At which order in the interaction does each density-matrix bound fail? Formylketene (C₃H₂O₂), (8e, 8o)

The model geometry is planar Cs, with these bond lengths in Å: C1–O1 1.15; C1–C2 1.31; C2–C3 1.46; C3–O2 1.20; C2–H1 1.07; C3–H2 1.10. Angles: O1–C1–C2 180°, C1–C2–C3 122°, O2–C3–C2 127°, H1–C2–C3 118°, H2–C3–C2 111°. Dihedral: C1–C2–C3–O2 0°. H is the Coulomb Hamiltonian of 8 electrons in the 8 active orbitals of a ¹A′ CASSCF/cc-pVDZ solution, with 14 inner orbitals (13 a′, 1 a″) kept full. The orbitals listed are the canonical Hartree–Fock orbitals of this H. This finite model is defined by its integrals in double precision, and its lower bounds say nothing about the continuum.

Orbitals (Cs labels; main atomic weights):
1 (a′): σ(C3–H2); H2 1s 44%, C3 2p 36%
2 (a′): in-plane π(C1–O1); O1 2p 68%, C1 2p 27%
3 (a″): π(C1–O1); O1 2p 73%, C1 2p 11%
4 (a″): π(C3–O2); O2 2p 63%, C3 2p 25%
5 (a″): π*(C3–O2); C3 2p 52%, O2 2p 29%
6 (a′): in-plane π*(C1–O1); C1 2p 60%, O1 2p 27%
7 (a″): π*(C–O, C–C); C1 2p 35%, C2 2p 21%, non-valence 24%
8 (a′): σ*(C3–H2); H2 1s 51%, C3 2p 23%

The determinant Φ with occupations |22220000⟩ lies at −264.4760 hartree. E is H's lowest singlet eigenvalue, in millihartree (mEh) from there, and −E will be called the correlation energy. Now let F be Φ's Fock operator and H(λ) = F + λ(H − F), with integrals again in double precision. E(λ) is its lowest singlet eigenvalue minus ⟨Φ|H(λ)|Φ⟩. How do the lower bounds on E(λ)/λ² depend on λ?

Energy bounds are rounded outwards (lower ones down, upper ones up). The gaps and percentages that follow come from the printed numbers.

⟨H⟩ is linear in the one- and two-electron density matrices (the moments), so its minimum under conditions that every state obeys is a lower bound, here certified in interval arithmetic. The minimizing moments are called the optimum. With annihilators a, occupations n = a†a and their total N, ⟨B†B⟩ ≥ 0 for any linear combination B of monomials aa (D), a†a† (Q) or a†a (G). For aaa (T1) or a†aa (T2), the three-electron terms cancel in ⟨B†B + BB†⟩ ≥ 0. The moments are spin-invariant, and obey the sum rules ⟨X(N − 8)⟩ = ⟨XS_z⟩ = 0 for X = 1 or a†a.

The orbital energies are −691, −626, −607, −506, 268, 329, 563, 690 mEh. As λ → 0, E/λ² tends to the MP2 energy. In it, moving electrons i,j → a,b gives −c(x² + y² − xy)/Δ, with the repulsion integrals x = (i,a|j,b) and y = (i,b|j,a), the rise Δ in orbital energies, and c = 1, 2 or 4 orderings of the indices. The largest terms are:
2,3 → 6,7: (2,6|3,7) = 113 and (2,7|3,6) = 13, so −4×(113² + 13² − 113×13)/2125 = −21.6
2,2 → 6,6: (2,6|2,6) = 174, so −174²/1910 = −15.9
4,4 → 5,5: (4,5|4,5) = 144, so −144²/1548 = −13.4
1,1 → 8,8: (1,8|1,8) = 163, so −163²/2762 = −9.6
3,3 → 7,7: (3,7|3,7) = 119, so −119²/2340 = −6.1
2,3 → 5,6: (2,5|3,6) = −6 and (2,6|3,5) = −55, so −4×(6² + 55² − 6×55)/1830 = −6.0
2,4 → 6,7: (2,6|4,7) = −39 and (2,7|4,6) = −3, so −4×(39² + 3² − 39×3)/2024 = −2.8
From unrounded integrals, all terms add up to −91.20 (uncertified).

Bounds on E/λ², from above by the numerically exact full-CI state Ψ, with each gap as a share of that correlation energy. Pauli caps each spin orbital at one electron, and – was not solved.
λ | weight of Φ | upper | D+Pauli | DQ | DG | DQG | DQG+T1 | DQG+T1+T2
1/32 | 0.99996 | −91.7954 | −144303 (157101%) | −408 (344%) | −94.49 (2.9%) | −93.115 (1.4%) | −91.9050 (0.12%) | –
1/16 | 0.99982 | −92.4063 | −72691 (78565%) | −397 (330%) | −95.14 (3.0%) | −93.747 (1.5%) | −92.5163 (0.12%) | –
1/8 | 0.9992 | −93.6671 | −36885 (39279%) | −377 (302%) | −96.50 (3.0%) | −95.062 (1.5%) | −93.7868 (0.13%) | −93.6680 (0.00096%)
1/4 | 0.9968 | −96.3568 | −18983 (19601%) | −344 (257%) | −99.42 (3.2%) | −97.905 (1.6%) | −96.5314 (0.18%) | −96.3628 (0.0062%)
1/2 | 0.9853 | −102.5262 | −10021 (9674%) | −314 (206%) | −106.27 (3.7%) | −104.58 (2.0%) | −102.960 (0.42%) | −102.5707 (0.043%)
1 | 0.919 | −119.465 | −5471 (4480%) | −1683 (1309%) | −125.80 (5.3%) | −123.66 (3.5%) | −121.127 (1.4%) | −119.829 (0.30%)
2 | 0.230 | −195.85 | −3090 (1478%) | −1912 (876%) | −226.5 (16%) | −213.42 (9.0%) | −204.08 (4.2%) | −200.72 (2.5%)
−1/2 | 0.9905 | −83.0682 | −15037 (18002%) | −900 (983%) | −85.60 (3.0%) | −84.642 (1.9%) | −83.617 (0.66%) | −83.0808 (0.015%)
−1 | 0.967 | −77.054 | −8275 (10639%) | −3670 (4663%) | −80.92 (5.0%) | −80.31 (4.2%) | −79.43 (3.1%) | −77.394 (0.44%)
seconds at λ = 1 | – | – | 0.1 | 0.2 | 0.3 | 0.3 | 0.7 | 5.9

If a gap in E goes as λᵖ, then doubling λ multiplies the gap in E/λ² by 2ᵖ⁻².
conditions | λ | p
D+Pauli | 1/32 to 1/16 | 2 + log₂(72598.5937/144211.2046) = 1.0
DQ | 1/32 to 1/16 | 2 + log₂(304.5937/316.2046) = 1.9
DG | 1/32 to 1/16 | 2 + log₂(2.7337/2.6946) = 2.0
DQG | 1/32 to 1/16 | 2 + log₂(1.3407/1.3196) = 2.0
DQG+T1 | 1/32 to 1/16 | 2 + log₂(0.1100/0.1096) = 2.0
DQG+T1+T2 | 1/4 to 1/2 | 2 + log₂(0.0445/0.0060) = 4.9
To judge by these couplings: D+Pauli fails already at first order; DQ, DG, DQG and DQG+T1 get the second-order (MP2) term wrong; DQG+T1+T2 has an error that falls much faster than λ².

An eigenvalue is the least value of a condition's mean square over B with coefficients of norm 1. These are uncertified, like the moments below (– if above −10⁻⁵).
λ | 1/8 | 1/4 | 1/2 | 1 | 2 | −1/2 | −1
G at the DQ optimum | −0.015 | −0.055 | −0.23 | −3.0 | −3.0 | −0.72 | −3.0
T1 at the DQG optimum | −0.00004 | −0.00016 | −0.00063 | −0.0040 | −0.079 | −0.00042 | −0.0026
T2 at the DQG optimum | −0.00008 | −0.00033 | −0.0016 | −0.0091 | −0.12 | −0.0011 | −0.0064

At λ = 1/4, the DQ optimum violates G, for example on orbitals 2 [in-plane π(C1–O1)] and 3 [π(C1–O1)]. For B = a†₂↑a₃↑, B†B = (1−n₂↑)n₃↑ = n₃↑ − n₂↑n₃↑ has the mean 0.001 in Ψ, but −0.003 in that optimum.

At λ = 1/4, the DQG optimum violates T1, for example on orbitals 4 [π(C3–O2)], 5 [π*(C3–O2)] and 7 [π*(C–O, C–C)]. For B = a₇↑a₅↑a₄↑ (braces are anticommutators), {B†, B} = n₄↑n₅↑n₇↑ + (1−n₄↑)(1−n₅↑)(1−n₇↑) = 1 − n₄↑ − n₅↑ − n₇↑ + n₄↑n₅↑ + n₄↑n₇↑ + n₅↑n₇↑ has the rounded mean 0.00000 in Ψ, but −0.00003 in that optimum.

At λ = 1/4, the DQG optimum violates T2, for example on orbitals 1 [σ(C3–H2)], 3 [π(C1–O1)], 7 [π*(C–O, C–C)] and 8 [σ*(C3–H2)]. Take B₁ = a†₈↓a₈↑a₃↓ and B₂ = a†₇↑a₈↑a₁↑.
rounded mean of | Ψ | DQG
{B₁†, B₁} = n₃↓n₈↑(1−n₈↓) + (1−n₃↓)(1−n₈↑)n₈↓ = n₈↓ + n₃↓n₈↑ − n₃↓n₈↓ − n₈↑n₈↓ | 0.00002 | 0.00002
{B₂†, B₂} = n₁↑(1−n₇↑)n₈↑ + (1−n₁↑)n₇↑(1−n₈↑) | 0.00002 | 0.00001
{B₁†, B₂} = −[n₈↑ + (1−n₈↑)]a†₃↓a†₇↑a₈↓a₁↑ = −a†₃↓a†₇↑a₈↓a₁↑ | 0.00000 | −0.00006
In the last column the cross term's size exceeds the Cauchy–Schwarz limit √(0.00002×0.00001) = 0.00001. For B = B₁ + B₂, ⟨B†B + BB†⟩ = 0.00002 + 0.00001 − 2×0.00006 = −0.00009, against 0.00004 in Ψ.

At λ = 2, the DQ optimum violates G, for example on orbitals 4 [π(C3–O2)] and 7 [π*(C–O, C–C)]. For B = a†₄↑a₇↑, B†B = (1−n₄↑)n₇↑ = n₇↑ − n₄↑n₇↑ has the mean 0.076 in Ψ, but −0.976 in that optimum.

At λ = −1, the DG optimum violates Q, for example on orbitals 1 [σ(C3–H2)], 3 [π(C1–O1)] and 8 [σ*(C3–H2)]. Take B₁ = a†₈↑a†₈↓, B₂ = a†₃↑a†₃↓ and B₃ = a†₁↑a†₁↓.
rounded mean of | Ψ | DG
B₁†B₁ = (1−n₈↑)(1−n₈↓) = 1 − n₈↑ − n₈↓ + n₈↑n₈↓ | 0.9974 | 0.9961
B₂†B₂ = (1−n₃↑)(1−n₃↓) = 1 − n₃↑ − n₃↓ + n₃↑n₃↓ | 0.0038 | 0.0062
B₃†B₃ = (1−n₁↑)(1−n₁↓) = 1 − n₁↑ − n₁↓ + n₁↑n₁↓ | 0.0021 | 0.0024
B₁†B₂ = a₈↓a₈↑a†₃↑a†₃↓ = a†₃↑a†₃↓a₈↓a₈↑ | 0.0007 | −0.0102
B₁†B₃ = a₈↓a₈↑a†₁↑a†₁↓ = a†₁↑a†₁↓a₈↓a₈↑ | 0.0439 | 0.0471
B₂†B₃ = a₃↓a₃↑a†₁↑a†₁↓ = a†₁↑a†₁↓a₃↓a₃↑ | 0.0002 | 0.0029
For B = B₁ + 6B₂ − 13B₃, the last column gives ⟨B†B⟩ = 0.9961 + 36×0.0062 + 169×0.0024 − 12×0.0102 − 26×0.0471 − 156×0.0029 = −0.1745, against 0.3249 in Ψ.

The DQ gap is 247 times the DG gap with repulsion (λ = 1), and 929 times it with attraction (λ = −1).